Raising a 2-RDM bound without knowing the answer: 8 electrons in 7 orbitals of Sc(CH₂)₂⁻ with its Sc–C5 bond stretched to 2.55 Å

Sc(CH₂)₂⁻, linear at the metal, with its Sc–C5 bond stretched from 1.94 to 2.55 Å. Bond lengths in Å: Sc–C2 1.94; C5–H6, C5–H7 1.09. We keep 8 electrons in 7 localized RHF/def2-SVP orbitals, and freeze the other 30. Filled in the mean field: 1 = σ(C5–H6), 2 = σ(C5–H7), 3 = p(C5), 4 = σ(Sc–C5). Empty: 5 = σ*(C2–Sc–C5), 6 = σ*(C5–H6), 7 = σ*(C5–H7).

H = Σ h_pq E_pq + ½ Σ (pq|rs)(E_pq E_rs − δ_qr E_ps), where E_pq = a_p†a_q + b_p†b_q, and a and b annihilate up and down electrons. Our bounds are for this finite model, defined by these rounded integrals, with h_pq = h_qp, (pq|rs) = (qp|rs) = (rs|pq) and all others zero. Repulsion integrals under 15 were replaced by their mean field. All energies are in millihartree.
h11 = −3254, h22 = −3254, h33 = −2559, h44 = −2811, h55 = −1498, h66 = −2487, h77 = −2487, h12 = −148, h14 = −176, h15 = 37, h16 = −462, h17 = −23, h24 = −176, h25 = 37, h26 = −23, h27 = −462, h45 = −569, h46 = −19, h47 = −19, h56 = 7, h57 = 7, h67 = 24
(11|11) = 671, (11|22) = 380, (11|33) = 375, (11|44) = 359, (11|55) = 235, (11|66) = 624, (11|77) = 407, (22|22) = 671, (22|33) = 375, (22|44) = 359, (22|55) = 235, (22|66) = 407, (22|77) = 624, (33|33) = 385, (33|44) = 388, (33|55) = 266, (33|66) = 384, (33|77) = 384, (44|44) = 492, (44|55) = 316, (44|66) = 385, (44|77) = 385, (55|55) = 324, (55|66) = 249, (55|77) = 249, (66|66) = 633, (66|77) = 437, (77|77) = 633
(13|13) = 25, (14|14) = 16, (16|16) = 148, (17|17) = 20, (23|23) = 25, (24|24) = 16, (26|26) = 20, (27|27) = 148, (34|34) = 52, (36|36) = 17, (37|37) = 17, (45|45) = 62, (46|46) = 24, (47|47) = 24, (67|67) = 24
(11|12) = 17, (11|14) = 23, (11|25) = −19, (11|26) = 32, (11|27) = 88, (11|45) = 85, (11|46) = 37, (11|47) = −28, (11|57) = −27, (22|12) = 17, (22|15) = −19, (22|16) = 88, (22|17) = 32, (22|24) = 23, (22|45) = 85, (22|46) = −28, (22|47) = 37, (22|56) = −27, (33|14) = 16, (33|16) = 71, (33|24) = 16, (33|27) = 71, (33|45) = 68, (44|14) = 21, (44|16) = 80, (44|17) = −21, (44|24) = 21, (44|26) = −21, (44|27) = 80, (44|45) = 92, (44|67) = −37, (55|16) = 44, (55|27) = 44, (55|45) = 20, (55|67) = −17, (66|14) = 18, (66|26) = 24, (66|27) = 102, (66|45) = 99, (66|46) = 27, (66|47) = −17, (66|57) = −23, (77|16) = 102, (77|17) = 24, (77|24) = 18, (77|45) = 99, (77|46) = −17, (77|47) = 27, (77|56) = −23
(13|34) = 17, (13|36) = 16, (16|27) = 38, (16|45) = 34, (17|67) = 18, (23|34) = 17, (23|37) = 16, (26|67) = 18, (27|45) = 34, (46|47) = −18

We want a good lower bound on the energy E of the lowest singlet, and will compare with a trial state only at the end. The variational 2-RDM (two-electron reduced density matrix) lower bound, or bootstrap, is a semidefinite program. Its unknowns are the one- and two-body moments (expectation values), and it minimizes ⟨H⟩ under conditions that the true state meets. The moments that it finds, the minimizer, need not be those of any state. They can be taken real, and averaged over spin rotations and the changes of orbitals' signs that leave H unchanged. We start with the sum rules ⟨N⟩ = 8, ⟨E_pq N⟩ = 8⟨E_pq⟩ and ⟨S²⟩ = 0, and with ⟨O†O⟩ ≥ 0 for every O that removes two electrons (the P condition), adds two (Q) or moves one (G). At each step we try further conditions, going on to larger ones, up to a limit, if none gains much. We shortlist them by their results, and from that list keep the cheapest that gains at least three quarters as much as the best.

For orbital 1, say, α1 = a1†a1, β1 = b1†b1, α1′ = 1 − α1, n1 = E11, m1 = 2 − n1, S1 is its spin, and z1, s1 and d1 project on zero, single and double occupation. Numbers are computed in floating point unless they are called proved. Proved bounds are rounded outwards. Unproved energies and gains can be off by 1 in their last digit, as we round them so that they add up. Working uses the printed numbers, an expectation value given without working uses the unrounded moments, and a 0 may be a small number rounded.

Step 1. P, Q and G give −12901.884. We show a few of the moments, rounded, in units of 10⁻⁴.
moment | meaning | minimizer
n6 | electrons in σ*(C5–H6) | 195
n7 | electrons in σ*(C5–H7) | 195
m1 | holes in σ(C5–H6) | 190
m1n6 | holes in σ(C5–H6) times electrons in σ*(C5–H6) | 357
m2n7 | holes in σ(C5–H7) times electrons in σ*(C5–H7) | 357
m4n5 | holes in σ(Sc–C5) times electrons in σ*(C2–Sc–C5) | 235
S4·S5 | spin correlation of σ(Sc–C5) and σ*(C2–Sc–C5) | −17
S1·S6 | spin correlation of σ(C5–H6) and σ*(C5–H6) | −13
S2·S7 | spin correlation of σ(C5–H7) and σ*(C5–H7) | −13
E61² | a pair from σ(C5–H6) to σ*(C5–H6) | −1753
E72² | a pair from σ(C5–H7) to σ*(C5–H7) | −1753
E54² | a pair from σ(Sc–C5) to σ*(C2–Sc–C5) | −1251

Erdahl's T1 condition is ⟨O†O + OO†⟩ ≥ 0 for any sum O of products of three annihilators. The three-body terms cancel. T2 is like T1, but for products of a creator followed by two annihilators. The negative eigenvalues of the whole T1 matrix, over spin orbitals, add up to −885 in those units, with most weight on products of the orbitals 126 (6%), 127 (6%), 146 (6%) and 247 (6%). Those of T2 add up to −4453, led by 6†27 (3%), 7†16 (3%), 5†16 (2%) and 5†27 (2%).

To find the numbered tests, we scan thousands of simple inequalities at the minimizer, and pick a few that it breaks, favouring short ones with a large estimated gain.

(1) An odd number of electrons in σ*(C2–Sc–C5) leaves a net spin. With Y = n5 − 1 and T = 2 S4 + S5, Y + 2Tz is odd, so its square is at least 1, and averaging over rotations gives 3Y² + 4T² ≥ 3.
⟨Y²⟩ = ⟨1 − n5 + 2 d5⟩ = 10000 − 141 + 2(43) = 9945
⟨T²⟩ = ⟨3 s4 + ¾ s5 + 4 S4·S5⟩ = 3(13) + ¾(55) + 4(−17) = 12.25
⟨3Y² + 4T² − 3⟩ = 3(9945) + 4(12.25) − 30000 = −116, which is impossible.

(2) Let T = S3 + S4 + S5, the spin of p(C5), σ(Sc–C5) and σ*(C2–Sc–C5), and X = s5 − s3 − s4. If just 5 is singly occupied, X = 1 and a spin is left over, so T² ≥ ¾. Otherwise X ≤ 0. So T² ≥ ¾X.
⟨T² − ¾X⟩ = ⟨(3/2) s3 + (3/2) s4 + 2 S3·S4 + 2 S3·S5 + 2 S4·S5⟩ = (3/2)(1) + (3/2)(13) + 2(2) + 2(−4) + 2(−17) = −17, which is impossible.

Braces limit O to some orbitals. Three sets in braces give the orbitals for each of O's three factors. Doublet or quartet limits O to that spin. We can ask that a few orbitals have a positive reduced density matrix, with only the electron numbers and spins that the other orbitals can complete. Its higher moments are new unknowns, shared with any other condition on those orbitals.
A condition's cost is its number of Lagrange multipliers: one for an equation or inequality, and r(r + 1)/2 for each spin block with r rows, which makes 3724 for P, Q and G. Its least eigenvalue is that of its matrix at the current minimizer, in the moments' units, with a row for each distinct product of operators. Its gain is the rise in the bound when we add it and solve again. A density matrix has a row for each allowed state. Higher moments are chosen to make the least eigenvalue as large as possible, even where kept conditions share them.
To search for good orbitals for a type of condition, we estimate the gains of many choices, solve with up to three of the most promising, and list the best. Other candidates may just take the orbitals of a numbered test. In all we solve with 13 conditions, and list 7.
condition | cost | least eigenvalue | gain
density matrix of {4,5} | 15 | −1.5 | 0.136
(1) for every choice of orbitals | 42 | – | 0.147
quartet T2 on {2,6,7} | 45 | −13 | 0.183
(2) for every choice of orbitals | 105 | – | 0.119
T2 on {1,2,4,6,7}†{5}{4,5} | 135 | −14 | 0.289
doublet T2 on {6,7}†{1,2}{6,7} | 136 | −15 | 0.178
T1 on {6,7}{1,2,6}{1,2,7} | 181 | −15 | 0.537
We keep T1 on {6,7}{1,2,6}{1,2,7}, and the bound rises to −12901.347.

Step 2. From here on we mostly pick moments that have changed a lot, or that a test below depends on.
moment | meaning | last minimizer | minimizer
m4 | holes in σ(Sc–C5) | 137 | 135
z3 | p(C5) empty | 7 | 9
m3m4 | holes in p(C5) times holes in σ(Sc–C5) | 9 | 20
S1·S5 | spin correlation of σ(C5–H6) and σ*(C2–Sc–C5) | −12 | −8
E63² | a pair from p(C5) to σ*(C5–H6) | −335 | −379

The negative eigenvalues of T1 add up to −738, led by 456 (7%), 457 (7%), 146 (6%) and 247 (6%). Those of T2 add up to −3582, led by 5†16 (3%), 5†27 (3%), 1†45 (3%) and 2†45 (3%).

(3) W = 3 S4·S5 − S2·S4 vanishes unless σ(Sc–C5) has an unpaired electron. If only orbital 5 has one too, W ≥ −9/4, and if only 2 has, W ≥ −¼. If both have, W is ½ in the quartet and −½ ± ½√13 in the doublets. So, rounding down, W ≥ −(19/8) s4.
⟨(19/8) s4 + 3 S4·S5 − S2·S4⟩ = (19/8)(14) + 3(−17) − 3 = −20.75, which is impossible.

(4) An odd number of electrons in σ*(C2–Sc–C5) leaves a net spin. With Y = n5 − 1 and T = 2 S3 + 2 S4 + S5, Y + 2Tz is odd, so 3Y² + 4T² ≥ 3.
⟨Y²⟩ = ⟨1 − n5 + 2 d5⟩ = 10000 − 140 + 2(44) = 9948
⟨T²⟩ = ⟨3 s3 + 3 s4 + ¾ s5 + 8 S3·S4 + 4 S3·S5 + 4 S4·S5⟩ = 3(2) + 3(14) + ¾(52) + 8(2) + 4(−6) + 4(−17) = 11
⟨3Y² + 4T² − 3⟩ = 3(9948) + 4(11) − 30000 = −112, which is impossible.

T2′ extends T2 by letting each of its two squares add its own single annihilators, on any of the same orbitals, to O.
We solve with 19 conditions, and list 10.
condition | cost | least eigenvalue | gain
(4) alone | 1 | – | 0.068
T2 on {4,5}†{4}{1,5,6} | 99 | −8.9 | 0.271
(4) for every choice of orbitals | 105 | – | 0.068
doublet T2 on {4,5}†{2,7}{4,7} | 105 | −9.6 | 0.055
density matrix of {2,4,5} | 105 | −0.60 | 0.203
T2′ on {4}†{4}{1,5,6} | 111 | −4.4 | 0.118
(3) for every choice of orbitals | 210 | – | 0.111
quartet T2 on {2,4,5,7} | 300 | −9.5 | 0.474
density matrices of all pairs | 315 | −1.4 | 0.124
T1 on {2,4}{4,5,7}{4,5,6,7} | 396 | −18 | 0.574
We keep quartet T2 on {2,4,5,7}, and the bound rises to −12900.873.

Step 3. The unit is now 10⁻⁵.
moment | meaning | last minimizer | minimizer
m3 | holes in p(C5) | 193 | 159
z3 | p(C5) empty | 87 | 73
S4·S6 | spin correlation of σ(Sc–C5) and σ*(C5–H6) | −12 | −57
S5·S6 | spin correlation of σ*(C2–Sc–C5) and σ*(C5–H6) | 4 | 45
E41 | an electron from σ(C5–H6) to σ(Sc–C5) | 180 | 283

The negative eigenvalues of T1 add up to −5702, led by 146 (7%), 456 (6%), 167 (6%) and 457 (6%). Those of T2 add up to −28115, led by 5†16 (3%), 1†45 (3%), 6†45 (3%) and 7†45 (2%).

(5) The spin of p(C5) can't pair fully with σ(C5–H7) and σ*(C2–Sc–C5) at once. They have spin j ≤ 1, and its product with a spin ½ is at least −(j + 1)/2. So S3·(S2 + S5) ≥ −s3.
⟨s3 + S2·S3 + S3·S5⟩ = 12 + 3 + (−37) = −22, which is impossible.

(6) The spin of σ*(C2–Sc–C5) can couple to p(C5) only while that holds one electron, and S3·S5 is −¾ in a singlet and ¼ in a triplet. So S3·S5 ≥ −¾ s3.
⟨¾ s3 + S3·S5⟩ = ¾(12) + (−37) = −28, which is impossible.

We solve with 17 conditions, and list 10.
condition | cost | least eigenvalue | gain
(5) alone | 1 | – | 0.010
density matrix of {3,5} | 15 | −4.6 | 0.016
(6) for every choice of orbitals | 42 | – | 0.016
(5) for every choice of orbitals | 105 | – | 0.016
density matrices of {1,4,5} and {4,6,7} | 210 | −10 | 0.136
quartet T2 on {2,4,6,7} | 300 | −91 | 0.199
density matrices of all pairs | 315 | −6.5 | 0.018
T2 on {4,5,7}†{4,6}{1,4,5} | 681 | −68 | 0.143
T1 on {1,4,7}{1,4,5,6}{1,5,6,7} | 796 | −162 | 0.537
T2′ on {4,5,6,7}†{1,4}{4,6} | 819 | −81 | 0.170
We keep T1 on {1,4,7}{1,4,5,6}{1,5,6,7}, and the bound rises to −12900.336.

Step 4. The unit is now 10⁻⁴.
moment | meaning | last minimizer | minimizer
z3 | p(C5) empty | 7 | 10
m1m4 | holes in σ(C5–H6) times holes in σ(Sc–C5) | 76 | 46
m1n7 | holes in σ(C5–H6) times electrons in σ*(C5–H7) | 73 | 54
m4n6 | holes in σ(Sc–C5) times electrons in σ*(C5–H6) | 94 | 59
E61E72 | electrons from σ(C5–H6) to σ*(C5–H6) and from σ(C5–H7) to σ*(C5–H7) | −602 | −642

The negative eigenvalues of T1 add up to −321, led by 247 (9%), 267 (7%), 126 (6%) and 127 (6%). Those of T2 add up to −1828, led by 7†16 (3%), 6†27 (3%), 2†35 (2%) and 5†27 (2%).

(7) W = 2 S3·S5 − S3·S6 vanishes unless p(C5) has an unpaired electron. If only orbital 5 has one too, W ≥ −3/2, and if only 6 has, W ≥ −¼. If both have, W is ¼ in the quartet and −¼ ± ½√7 in the doublets. So, rounding down, W ≥ −(13/8) s3.
⟨(13/8) s3 + 2 S3·S5 − S3·S6⟩ = (13/8)(2) + 2(−4) − 1 = −5.75, which is impossible.

(8) This tests the amplitude for moving a pair from σ*(C5–H6) to σ*(C5–H7) with the T2 operators u = b7†a1a6, v = b6†a1a6 and w = b6†a1a7, writing (u,v) for ⟨u†v + vu†⟩.
(u,u) = ⟨α1α6β7′ + α1′α6′β7⟩ = ⟨½ n6 − ¼ m1n6 + ¼ m1n7 − ¼ n6n7 + ⅓ S1·S6 + ⅓ S1·S7 + ⅓ S6·S7⟩ = ½(193) − ¼(338) + ¼(54) − ¼(67) + ⅓(−15) + ⅓(0) + ⅓(−2) ≈ 3.1
(v,v) = ⟨α1α6β6′ + α1′α6′β6⟩ = ⟨½ n6 − d6 + ⅔ S1·S6⟩ = ½(193) − 86 + ⅔(−15) = 0.5
(w,w) = ⟨α1β6′α7 + α1′β6α7′⟩ = ⟨½ n7 + ¼ m1n6 − ¼ m1n7 − ¼ n6n7 + ⅓ S1·S6 + ⅓ S1·S7 + ⅓ S6·S7⟩ = ½(189) + ¼(338) − ¼(54) − ¼(67) + ⅓(−15) + ⅓(0) + ⅓(−2) ≈ 143
(u,v) = ⟨b7†b6α1′ − b7†b6α6⟩ = ⟨−½ n6E76 + ⅓ E76m1 − ⅙ E71E16⟩ = −½(−6) + ⅓(−2) − ⅙(−2) ≈ 2.7
(u,w) = ⟨−a7†b7†b6a6⟩ = ⟨−½ E76²⟩ = −½(56) = −28
(v,w) = ⟨a7†a6 − a7†a6α1′ − a7†a6β6⟩ = ⟨½ E76 − ½ n6E76 − ⅙ E76m1 − ⅙ E71E16⟩ = ½(−6) − ½(−6) − ⅙(−2) − ⅙(−2) ≈ 0.7
For O = 5u − 4v + w, (O,O) = 25(3.1) + 16(0.5) + 143 − 40(2.7) + 10(−28) − 8(0.7) ≈ −165, which is impossible.

We solve with 22 conditions, and list 12. From a long list like this one we also drop some at random, but never the best of all.
condition | cost | least eigenvalue | gain
(7) alone | 1 | – | 0.014
(8) with any coefficients | 6 | −3.9 | 0.065
density matrix of {1,6,7} | 105 | −0.36 | 0.091
(7) for every choice of orbitals | 210 | – | 0.015
quartet T2 on {1,2,6,7} | 300 | −6.3 | 0.167
density matrices of {1,6,7}, {2,3,7}, {2,6,7} and {3,5,7} | 420 | −0.55 | 0.202
T2 on {4,6,7}†{1,5}{4,6,7} | 837 | −5.4 | 0.117
T1 on {2,3,4,6,7} | 875 | −7.5 | 0.232
T2′ on {1,6,7}†{6,7}{1,2,7} | 981 | −5.6 | 0.138
T1 on {2,7}{2,4,5,7}{1,4,5,6,7} | 1008 | −12 | 0.266
density matrices of {1,2,6,7} and {2,4,6,7} | 1804 | −0.39 | 0.895
T2′ on {1,4,6,7}†{1,2,6}{1,6,7} | 2511 | −6.1 | 0.227
We keep the density matrices of {1,2,6,7} and {2,4,6,7}, and the bound rises to −12899.441.

Step 5.
moment | meaning | last minimizer | minimizer
m3 | holes in p(C5) | 22 | 16
m2n6 | holes in σ(C5–H7) times electrons in σ*(C5–H6) | 68 | 25
n6n7 | electrons in σ*(C5–H6) times electrons in σ*(C5–H7) | 67 | 23
E43E32 | electrons from p(C5) to σ(Sc–C5) and from σ(C5–H7) to p(C5) | −4 | −5
E52E74 | electrons from σ(C5–H7) to σ*(C2–Sc–C5) and from σ(Sc–C5) to σ*(C5–H7) | 371 | 414

The negative eigenvalues of T1 add up to −131, led by 267 (8%), 455 (7%), 257 (6%) and 245 (6%). Those of T2 add up to −845, led by 5†16 (3%), 6†45 (3%), 4†45 (2%) and 2†36 (2%).

(9) This tests the amplitude for moving an electron from σ(C5–H7) to σ(Sc–C5) with the T2′ operators u = b3†a3b4, v = b3†b2a3, w = α3′a2 and x = β3′a2.
(u,u) = ⟨α3β3′β4 + α3′β3β4′⟩ = ⟨½ m3 − z3 − ⅔ S3·S4⟩ = ½(16) − 7 − ⅔(1) ≈ 0.3
(v,v) = ⟨β2α3β3′ + β2′α3′β3⟩ = ⟨½ m3 − z3 − ⅔ S2·S3⟩ = ½(16) − 7 − ⅔(0) = 1
(w,w) = ⟨α2α3′ + α2′α3′⟩ = ⟨½ m3⟩ = ½(16) = 8
(x,x) = ⟨α2β3′ + α2′β3′⟩ = ⟨½ m3⟩ = ½(16) = 8
(u,v) = ⟨b4†b2α3′ − b4†b2β3′⟩ = ⟨⅙ E42m3 − ⅓ E43E32⟩ = ⅙(0) − ⅓(−5) ≈ 1.7
(u,w) = ⟨−a3†b4†b3a2⟩ = ⟨⅙ E42m3 − ⅓ E43E32⟩ = ⅙(0) − ⅓(−5) ≈ 1.7
(u,x) = ⟨a3†b4†b3a2⟩ = ⟨−⅙ E42m3 + ⅓ E43E32⟩ = −⅙(0) + ⅓(−5) ≈ −1.7
(v,w) = ⟨a2†b3†b2a3⟩ = ⟨−⅔ S2·S3⟩ = −⅔(0) = 0
(v,x) = ⟨−a2†b3†b2a3⟩ = ⟨⅔ S2·S3⟩ = ⅔(0) = 0
(w,x) = ⟨α3′β3′⟩ = ⟨z3⟩ = 7
For O = 2u − v − w + x, (O,O) = 4(0.3) + 1 + 8 + 8 − 4(1.7) − 4(1.7) + 4(−1.7) + 2(0) − 2(0) − 2(7) = −16.2, which is impossible.

Occupation probabilities are only the diagonal of a density matrix: each pattern of up and down electrons on the orbitals gets a nonnegative probability.
We solve with 19 conditions, and list 11.
condition | cost | least eigenvalue | gain
(9) alone | 1 | – | 0.012
occupation probabilities of {2,3,4} | 36 | 0 | 0.000
density matrix of {2,3,4} | 105 | −0.30 | 0.016
density matrices of all pairs | 315 | −0.20 | 0.001
density matrices of {1,3,4}, {2,3,4}, {3,4,5} and {3,5,7} | 420 | −0.30 | 0.025
density matrix of {4,5,6,7} | 902 | −0.12 | 0.146
T1 on {5,6}{1,2,4,5}{1,4,5,7} | 997 | −4.4 | 0.100
quartet T2 on {1,2,4,5,6} | 1275 | −5.1 | 0.116
quartet T2 on {1,2,4,5,7}†{1,4,5,6,7}{2,4,5,6,7} | 2850 | −5.9 | 0.302
quartet T2 on {1,2,4,5,6,7} | 4095 | −6.7 | 0.409
all of T1 | 6958 | −7.9 | 0.518
We keep quartet T2 on {1,2,4,5,6,7}, and the bound rises to −12899.032.

We stop here, at our limit of five steps.

How much is still missing? The bound has risen by 2.852, while the sum of T2's negative eigenvalues, in units of 10⁻⁴, has gone from −4453 to −140. But that sum can't see what T2 itself misses, so a small one doesn't mean a small gap. To know, we need an upper bound.
A configuration lists the number of electrons in each orbital. The upper bound comes from a trial state, here the lowest singlet eigenvector, at −12898.405. Its main configurations, with their weights rounded down, are 2222000 97.7%, 0222020 0.70%, 2022002 0.70%, 2220200 0.29%, 1221110 0.13%, 2121101 0.13%. So the gap was 3.479 and is now 0.627, with 82% of it closed.

These five additions cost 7176. Leaving out each addition in turn would lose 0.000, 0.000, 0.029, 0.239 and 0.409. So quartet T2 on {2,4,5,7}, for one, could now be dropped. For comparison, P, Q and G would leave 0.796 with all of T1 at a cost of 6958, or 0.046 with all of T2′ at a cost of 74781.

For the conditions that we kept, the Lagrange multipliers write H as a constant plus terms with nonnegative expectation values (a sum-of-squares certificate, too long to print). Rounding them and the trial state, checking in exact arithmetic and rounding the result outwards proves −12899.033 ≤ E ≤ −12898.404.
Evaluating the certificate in the trial state shows where the remaining gap is, rounded so as to add up: 0.049 in P, 0.092 in Q, 0.187 in G, 0.024 in T1 on {1,4,7}{1,4,5,6}{1,5,6,7}, 0.089 in the density matrices of {1,2,6,7} and {2,4,6,7} and 0.186 in quartet T2 on {1,2,4,5,6,7}. The other conditions have under 0.001 each.